Lower bounds from spin-reflection positivity for a 16-site piece of the square lattice in the attractive Hubbard model

The sites, with one orbital each, lie on a square grid:

 1   2   3
 4   5   6
 7   8   9  10
        11  12  13  14
                15  16

The 21 nearest-neighbour bonds are 1–2–3, 4–5–6, 7–8–9–10, 11–12–13–14, 15–16, 1–4, 2–5, 3–6, 4–7, 5–8, 6–9, 9–11, 10–12, 13–15 and 14–16. The Hamiltonian is H = −t Σ hᵢⱼ + U Σ nᵢ↑nᵢ↓, where hᵢⱼ = Σσ (c†ᵢσ cⱼσ + h.c.) hops along a bond. Here t = 1 and U = −4, so energies are in units of t.

E(N) is the lowest energy of this finite lattice model with N electrons. We certify E(4) and its even neighbours.

Bounds are rounded outwards (lower ones down, upper ones up), unless marked ≈. Differences and percentages come from the printed numbers, and errors marked < are rounded up.

Every multiplet of 4 electrons has a state with two of each spin. Its amplitudes form a 120×120 matrix W, indexed by the up and down occupations a and b. H acts as L(W) = TW + WT + D∘W, where T is the one-body operator for two spinless fermions, ∘ multiplies entries and D(a, b) = −4a·b. So D is minus a Gram matrix.

Replacing a Hermitian W by |W| can't raise that term and changes no other, so some lowest state has W₀ ⪰ 0 (Lieb). If W ≻ 0 and L(W) ⪰ eW, then E(4) tr(W₀W) = tr(W₀L(W)) ≥ e tr(W₀W). This matrix form of Barta's bound needs only 120×120 factorizations for 14,400 amplitudes. The one-electron levels are ±2.920, ±2.327, ±1.909, ±1.414, ±1.143, ±0.330 and 0 (four times). W = 1 has L(W) = 2T − 8, so the lowest two give e ≈ 2×(−5.247) − 8 = −18.494. The best determinant found gives −12.04154 and a converged Lanczos vector −13.07353. Errors below are measured from the latter, as shares of the correlation energy between the two, 1.03199.

The matrix exp(−βT) is a number-projected BCS state, and multiplying its entries by exp(−gD), a Gutzwiller factor, keeps it positive. With tr W² = 1 and δ = 10⁻⁷ added to the diagonal, the largest e and the Rayleigh quotient bracket E(4) (a dash is below −100):

β | g = 0 | g = 0.05 | g = 0.1 | g = 0.2 | g = 0.3
0.3 | [−14.7, −11.7] | [−15.1, −11.4] | [−15.5, −11.0] | [−16.2, −10.2] | [−16.8, −9.5]
0.5 | [−33, −12.40] | [−14.00, −12.33] | [−14.4, −12.08] | [−15.1, −11.2] | [−15.9, −10.4]
0.7 | [−89, −12.46] | [−21.3, −12.64] | [−13.72, −12.59] | [−14.5, −11.9] | [−15.2, −11.0]
1.5 | [–, −12.0] | [−36, −12.49] | [−20.0, −12.79] | [−14.7, −12.82] | [−14.3, −12.16]
3 | [–, −11.8] | [−45, −12.25] | [−28, −12.58] | [−19.5, −12.82] | [−19.6, −12.38]
10 | [–, −11.6] | [–, −12.0] | [–, −12.38] | [–, −12.65] | [–, −12.32]

The best lower bound here, at β = 0.7 and g = 0.1, errs by 63%, and the best upper bound, at β = 3 and g = 0.2, by 25%. The latter state's own lower bound is worse than that of W = 1. Lanczos vectors grown from W = 1 needn't be positive, so δ is tuned for their lower bounds.

steps | least eigenvalue of W | δ | E(4) ≥ | error | E(4) ≤ | error
4 | −0.02 | 0.1 | −14.58 | 146% | −12.450 | 60%
8 | −0.02 | 0.03 | −14.45 | 133% | −13.002 | 6.9%
12 | −0.002 | 0.03 | −14.91 | 178% | −13.0652 | 0.81%
16 | −0.001 | 0.003 | −13.69 | 60% | −13.07268 | 0.082%
24 | −10⁻⁴ | 0.001 | −13.23 | 15% | −13.07345 | 0.0078%
32 | 2×10⁻⁵ | 3×10⁻⁵ | −13.095 | 2.1% | −13.07353 | <0.0010%

After 79 Lanczos steps, W's eigenvalues begin 0.776, 0.370, 0.225, 0.162 and 0.160. With δ = 10⁻⁷ it proves −13.07356 ≤ E(4) ≤ −13.07353, in 0.04 s. Other sectors go the same way.

N | size of W | free electrons | E(N) ≥ | E(N) ≤ | E(N) − E(N − 2)
2 | 16 | −5.840 | −6.8959 | −6.8958 | –
4 | 120 | −10.494 | −13.0736 | −13.0735 | [−6.1778, −6.1776]
6 | 560 | −14.312 | −18.9441 | −18.9440 | [−5.8706, −5.8704]

So at N = 4 the next pair costs 0.3070 to 0.3074 more than the last, against 0.836 for free electrons.